Local energies of the spin-1 compass J₁–J₂ chain with a field along z

Each site n ∈ ℤ has a spin Sₙ of length 1 (ħ = 1), and

H = Σₙ [SˣₙSˣₙ₊₁ + 0.25 SᶻₙSᶻₙ₊₂ − Sᶻₙ].

Bound the ground-state energy per site, e, by Barta's inequality with Jastrow functions.

Bounds are rounded outwards (lower ones down, upper ones and ⟨H⟩ up). Gaps come from the printed bounds.

Turning S₁, S₃, … by π about z leaves no positive off-diagonal element. The ground state is then nonnegative, so for any ψ > 0, e is an average of the local energy Hψ/ψ per site over configurations, and at least its minimum. For spins of length s and z component m, put ψ = φ Π √binomial(2s, s + m). A step from m to m ± 1 then contributes s ∓ m in place of a square root. In patterns, +, 0 and − are m = 1, 0 and −1.

For φ = 1 the local energy is −1.75 on the repeated pattern +, −1 on 0, 0.25 on −, −1.375 on +0, −19/12 on ++0 and −1.625 on +++0, and a search of all patterns finds nothing lower than −1.75.

For φ = Πₙ u^(Sᶻₙ) v^((Sᶻₙ)²), lowering Sᶻₙ and lowering Sᶻₙ₊₁ multiplies φ by u⁻² v^(−2Sᶻₙ − 2Sᶻₙ₊₁ + 2); lowering Sᶻₙ and raising Sᶻₙ₊₁, by v^(−2Sᶻₙ + 2Sᶻₙ₊₁ + 2) (with the values before the move).

pattern | local energy | at u = 10/7, v = 16/15
+ | −0.75 − u⁻²v⁻² | −1.1807
0 | −0.25(u⁻²v² + u²v²) − 0.5v² | −1.2888
− | 1.25 − u²v⁻² | −0.5437
+0 | −0.875 − 0.5u⁻² | −1.1200
++00 | −0.75 − 0.25(u⁻²v⁻² + u⁻²) − 0.0625(u⁻²v² + u²v²) − 0.125v² | −1.3024
++−− | −0.25 − 0.25(u⁻²v⁻² + u²v⁻²) − 0.5v⁻² | −1.2455
++0−0 | −0.7 − 0.2(u⁻²v⁻² + u⁻² + u²) | −1.2923

Each piece of the local energy depends on at most three consecutive spins, so a configuration is a path through overlapping words, and the lowest is a cycle. The table shows a few, including the lowest from a search of them all, the pattern ++00, so e ≥ −1.3024.

A matrix-product state of bond dimension 16 gives e ≤ −1.20458. Each row below optimizes one factor for every product of z components of its type. The factors printed above were simplified, so a row of the same type can do better. A gap is the distance to −1.20458 as a fraction of |e| ≈ 1.20458.

products | factors | e ≥ | gap | some lowest patterns | ⟨H⟩ in ψ | time
one site | 2 | −1.294 | 7.4% | ++00, ++−−, ++0−0 | −1.1953 | 0.01 s
pairs, distance ≤ 1 | 3 | −1.289 | 7.0% | ++00, ++0−0, ++0−++−0 | −1.1992 | 0.01 s
pairs, distance ≤ 2 | 4 | −1.220 | 1.3% | 0, −, +++− | −1.20438 | 0.04 s
pairs, distance ≤ 3 | 5 | −1.220 | 1.3% | 0, −, ++++− | −1.20435 | 0.07 s
pairs, distance ≤ 4 | 6 | −1.220 | 1.3% | 0, −, +− | not computed | 0.4 s
degree ≤ 4, distance ≤ 2 | 14 | −1.215 | 0.87% | 0, +0, +− | −1.20449 | 0.05 s
degree ≤ 4, distance ≤ 3 | 27 | −1.2079 | 0.28% | +, 0, +0 | −1.20456 | 0.6 s

So local energies and that state give −1.2079 ≤ e ≤ −1.20458. The lower bound comes from the optimized factors of the row “degree ≤ 4, distance ≤ 3”, by a separate certificate that is not printed. For comparison, locally translation-invariant density matrices on four spins give e ≥ −1.2071 (0.05 s), a gap of 0.00252, which is 1.3 times narrower than the 0.00332 of local energies. Altogether, with those density matrices, −1.2071 ≤ e ≤ −1.20458.